Relaxation rate of a facilitated spin chain with a softened constraint

In equilibrium the sites of an infinite chain independently hold 0 or 1, with probabilities 1/2 and 1/2. Site i is redrawn at rate 1 if at least one of the sets {i + 2}, {i − 2, i − 1} and {i − 2, i + 1} holds only 1's, and at rate 1/20 otherwise. Bound the generator's gap Δ.

All bounds are rounded outwards (lower ones down, upper ones up). The percentage width comes from the printed bounds, as does the percentage after “at least”, which is rounded down.

Minus the generator is H = Σhᵢ, where hᵢ = g(1 − average over site i), and the rate g depends on the context, which is written with a dot for that site. Comparison with independent sites gives Δ ≥ 1/20.

On 2 free sites (in parentheses) between fixed ones, the nonzero blocks of H are
00(00,01,10,11)00: [[2,−1,−1,0], [−1,2,0,−1], [−1,0,2,−1], [0,−1,−1,2]]/40, eigenvalues 0, 1/20 (×2), 1/10
00(00,01,10,11)01 (and 3 more with this spectrum): [[21,−20,−1,0], [−20,21,0,−1], [−1,0,21,−20], [0,−1,−20,21]]/40, eigenvalues 0, 1/20, 1, 21/20
00(00,01,10,11)11 (and 6 more with this spectrum): [[2,−1,−1,0], [−1,2,0,−1], [−1,0,2,−1], [0,−1,−1,2]]/2, eigenvalues 0, 1 (×2), 2
01(00,01,10,11)00 (and 1 more with this spectrum): [[2,−1,−1,0], [−1,2,0,−1], [−1,0,21,−20], [0,−1,−20,21]]/40, characteristic polynomial x(20x − 1)(800x² − 880x + 61), eigenvalues 0, 1/20, (22 − √362)/40, (22 + √362)/40
10(00,01,10,11)01 (and 1 more with this spectrum): [[21,−20,−1,0], [−20,40,0,−20], [−1,0,21,−20], [0,−20,−20,40]]/40, characteristic polynomial x(x − 1)(40x² − 82x + 23), eigenvalues 0, (41 − √761)/40, 1, (41 + √761)/40

On 3 free sites, the slowest blocks of H are
00(000,001,010,011,100,101,110,111)00: [[3,−1,−1,0,−1,0,0,0], [−1,22,0,−1,0,−20,0,0], [−1,0,3,−1,0,0,−1,0], [0,−1,−1,22,0,0,0,−20], [−1,0,0,0,3,−1,−1,0], [0,−20,0,0,−1,22,0,−1], [0,0,−1,0,−1,0,22,−20], [0,0,0,−20,0,−1,−20,41]]/40, eigenvalues 0, 1/20, 0.0625, 0.0839, 0.118, …
00(000,001,010,011,100,101,110,111)01: [[22,−20,−1,0,−1,0,0,0], [−20,41,0,−1,0,−20,0,0], [−1,0,22,−20,0,0,−1,0], [0,−1,−20,41,0,0,0,−20], [−1,0,0,0,22,−20,−1,0], [0,−20,0,0,−20,41,0,−1], [0,0,−1,0,−1,0,22,−20], [0,0,0,−20,0,−1,−20,41]]/40, characteristic polynomial x(20x − 1)(x − 1)(20x − 21)(40x² − 82x + 23)(100x² − 215x + 68), eigenvalues 0, 1/20, (41 − √761)/40, (43 − √761)/40, 1, …

Upper bounds. A test function Σₓe^(ikx)uₓ gives Δ ≤ f/S, its Dirichlet form over its variance, per site. Below, [w] is 1 where the string w occurs and 0 elsewhere. For u = [000000] at k = 0, f sums probability × rate × |change|² over one direction of each move that contributes: 00000(1→0)00000 1/2048 × 1/40 × 36; 00000(1→0)00001 1/2048 × 1/40 × 25; 00000(1→0)0001 1/1024 × 1/40 × 16; 00000(1→0)001 1/512 × 1/40 × 9; 00000(1→0)01 1/256 × 1/2 × 4; 00000(1→0)10 1/256 × 1/40 × 1; 00000(1→0)11 1/256 × 1/2 × 1; 10000(1→0)00000 1/2048 × 1/40 × 25; 10000(1→0)00001 1/2048 × 1/40 × 16; 10000(1→0)0001 1/1024 × 1/40 × 9; 10000(1→0)001 1/512 × 1/40 × 4; 10000(1→0)01 1/256 × 1/2 × 1; 1000(1→0)00000 1/1024 × 1/40 × 16; 1000(1→0)00001 1/1024 × 1/40 × 9; 1000(1→0)0001 1/512 × 1/40 × 4; 1000(1→0)001 1/256 × 1/40 × 1; 100(1→0)00000 1/512 × 1/40 × 9; 100(1→0)00001 1/512 × 1/40 × 4; 100(1→0)0001 1/256 × 1/40 × 1; 10(1→0)00000 1/256 × 1/40 × 4; 10(1→0)00001 1/256 × 1/40 × 1; 01(1→0)00000 1/256 × 1/40 × 1; 11(1→0)00000 1/256 × 1/2 × 1. S is the Fourier sum of the covariances at all distances. The best few distinct bounds from each length of string, with k the best multiple of π/2 or π/3 for each u:
u | mean | covariance at distance 0, 1, … | k | S | f | Δ ≤
[0] | 1/2 | 1/4 | 0 | 1/4 | 45/256 | 45/64
[00] | 1/4 | 3/16, 1/16 | 0 | 5/16 | 29/128 | 29/40
[01] | 1/4 | 3/16, −1/16 | π | 5/16 | 347/1280 | 347/400
[000] | 1/8 | 7/64, 3/64, 1/64 | 0 | 15/64 | 31/256 | 31/60
[010] | 1/8 | 7/64, −1/64, 1/64 | π | 11/64 | 1/10 | 32/55
[0000] | 1/16 | 15/256, 7/256, 3/256, 1/256 | 0 | 37/256 | 83/1280 | 83/185
[00000] | 1/32 | 31/1024, 15/1024, 7/1024, 3/1024, … | 0 | 83/1024 | 71/2048 | 71/166
[000000] | 1/64 | 63/4096, 31/4096, 15/4096, 7/4096, … | 0 | 177/4096 | 757/40960 | 0.428
Optimizing u on 2, 3, 7, 9 sites (2, 4, 64, 256 parameters, 0.8 s) gives Δ ≤ 0.680, 0.353, 0.219, 0.205 at k = 0.

Lower bounds. Let εₘ be the least nonzero level of m consecutive terms with the worst fixed boundary. Terms more than 2 apart commute, so their products are ≥ 0, and ‖h‖ ≤ 1. Squaring the block and adding its translates, as Knabe did, then gives Δ ≥ (mεₘ − 2²)/(m − 2), which no length below makes positive. More flexibly, a semidefinite program makes Σᵢⱼhᵢhⱼ/(m − |i − j|) − γΣhᵢ/m + Y⊗1 − 1⊗Y ≥ 0 on the block, where Y acts on the excited states of m − 1 terms, within each class of strings that they connect. Over all translates Y cancels and only distant products are missing, so H² ≥ γH and Δ ≥ γ.
m | largest matrix | εₘ ≥ | that boundary | unknowns in Y | γ | seconds
3 | 8 | 1/20 | 00…00 | 96 | fails (≈ −0.15) | 0.05
4 | 16 | 0.0650 | 00…00 | 448 | fails (≈ −0.11) | 0.2
5 | 32 | 0.0658 | 00…00 | 1920 | 0.109 | 3
6 | 64 | 0.0810 | 00…00 | 7936 | 0.111 | 96
7 | 128 | 0.0825 | 00…00 | – | not run | 0.1
8 | 256 | 0.0953 | 00…00 | – | not run | 0.7

What mattered at m = 5. Each version of that inequality is limited by a worst block state (uncertified), whose products at distance 0, 1, … add up to about the best γ, in units of its energy. With Y = 0 it has 5, 7, 22, 18, 48% of its energy on successive terms, whereas Y forces equal shares.
version | % of its energy in the leading contexts | products by distance | γ
Y = 0 | 11·00: 26, 11·10: 21, 10·10: 12, 01·00: 10, the rest: 31 | 0.695, −0.130, −0.709, 0.021, 0.023 | none
no products beyond distance 2 | 00·01: 11, 00·00: 10, 11·00: 8, 11·10: 8, the rest: 63 | 0.691, −0.048, −0.655 | none
full | 00·00: 19, 00·10: 19, 01·10: 18, 01·00: 18, the rest: 26 | 0.293, −0.017, −0.220, 0.003, 0.051 | 0.109

So 0.111 ≤ Δ ≤ 0.205, a width of 46% of the upper bound. The level ε₈ ≤ 0.0954, with 2, 13, 2, 16, 4, 21, 9, 33% of its energy on successive terms, lies at least 14% below Δ: the ends put it inside the bulk gap.